10 particles with the Gaussian core exp(−4r²) in a periodic 2D cell

10 identical classical particles lie in a periodic cell of area 10, which is a square. They and their images interact by v(r) = exp(−4r²). Enclose e₀, the least value of the energy per particle e.

Bounds, including those on the frustration, are rounded outwards (lower ones down, upper ones up). Gaps come from the printed bounds.

The edges are 3.162, 3.162, and the wave exp(2πik·x) with indices (n₁ n₂) has k² = q/10, where q = n₁² + n₂². Take Ewald's split v = s + w with s = v and w = 0, as this Gaussian is narrow, and let a hat denote the Fourier transform. Then e = b + ½ Σ s(r) + ½ Σ m ŵ(k). The first sum is over a particle's partners and images, averaged over particles, and the second over k ≠ 0, with m = |Σ exp(2πik·x)|²/100. The constant is b = [ŵ(0) − w(0)]/2 = 0. Both sums are nonnegative, so e₀ ≥ 0.

A Bravais lattice fits if its reciprocal basis has integer indices with determinant ±10. The best found are:
basis | q | first three r (partners) | ½ Σ s | e, at most
(1 3) (3 −1) | 10, 10 | 1 (4), 1.414 (4), 2 (4) | 0.037302 | 0.0374
(2 −2) (3 2) | 8, 13 | 0.894 (2), 1.14 (2), 1.304 (2) | 0.04744 | 0.0475
(1 2) (4 −2) | 5, 20 | 0.707 (2), 1.414 (4), 1.581 (4) | 0.1361 | 0.137
(2 0) (1 5) | 4, 26 | 0.632 (2), 1.265 (2), 1.612 (4) | 0.204 | 0.204
None of 304 numerical descents beats the first.

Following Delsarte and Yudin, move a function g(x) = Σ g_k cos(2πk·x)/10 from the first sum to the second. Both stay nonnegative if g lies below s summed over images and g_k ≥ −ŵ(k), and the bound rises by [g₀ − g(0)]/2. Linear programs find g, and Taylor bounds on boxes prove the inequality. Gaps are relative to the 0.0374 between b and the upper bound. The relaxed (dual) optimum can give an unused wave an impossible m ≤ −0.002, and the first with k² < 5.5 is named.
q up to | waves | lower bound | gap | violated | seconds
2 | 8 | 0.0104 | 72% | m(2 0) = −0.52 | 0.1
5 | 20 | 0.0293 | 22% | m(2 2) = −0.20 | 0.2
10 | 36 | 0.0317 | 15% | m(4 1) = −0.24 | 0.2
20 | 68 | 0.0318 | 15% | m(4 3) = −0.20 | 0.07
32 | 100 | 0.0325 | 13% | m(7 1) = −0.063 | 0.3
50 | 160 | 0.0325 | 13% | m(7 2) = −0.035 | 0.2
So 0.0325 ≤ e₀ ≤ 0.0374.

Some waves of the best certificate, with m averaged over those related by symmetry (uncertified; 0 means zero within the solvers' tolerance):
indices | number | q | k | g_k | m, relaxed | m, trial
(1 0) | 4 | 1 | 0.316 | 0.216 | 0 | 0
(1 1) | 4 | 2 | 0.447 | 0.147 | 0 | 0
(2 0) | 4 | 4 | 0.632 | 0.0660 | 0 | 0
(2 1) | 8 | 5 | 0.707 | 0.0390 | 0 | 0
(2 2) | 4 | 8 | 0.894 | 0.00472 | 0 | 0
(3 0) | 4 | 9 | 0.949 | 0 | 0.13 | 0
(3 1) | 8 | 10 | 1.000 | 0 | 0.23 | 0.50
(3 2) | 8 | 13 | 1.140 | 0 | 0.37 | 0
(4 0) | 4 | 16 | 1.265 | 0 | 0.26 | 0
(4 1) | 8 | 17 | 1.304 | 0.00088 | 0 | 0
(4 2) | 8 | 20 | 1.414 | 0.0014 | 0 | 0.50
Over all waves, and from unrounded values, the trial's ½ Σ (ŵ + g_k) m is 59% of the gap, with 58% from (4 2), and its pairs' s − g is the rest.

The infinite triangular crystal has e = 0.029597. This cell provably frustrates it, by between 0.0029 and 0.0079 per particle.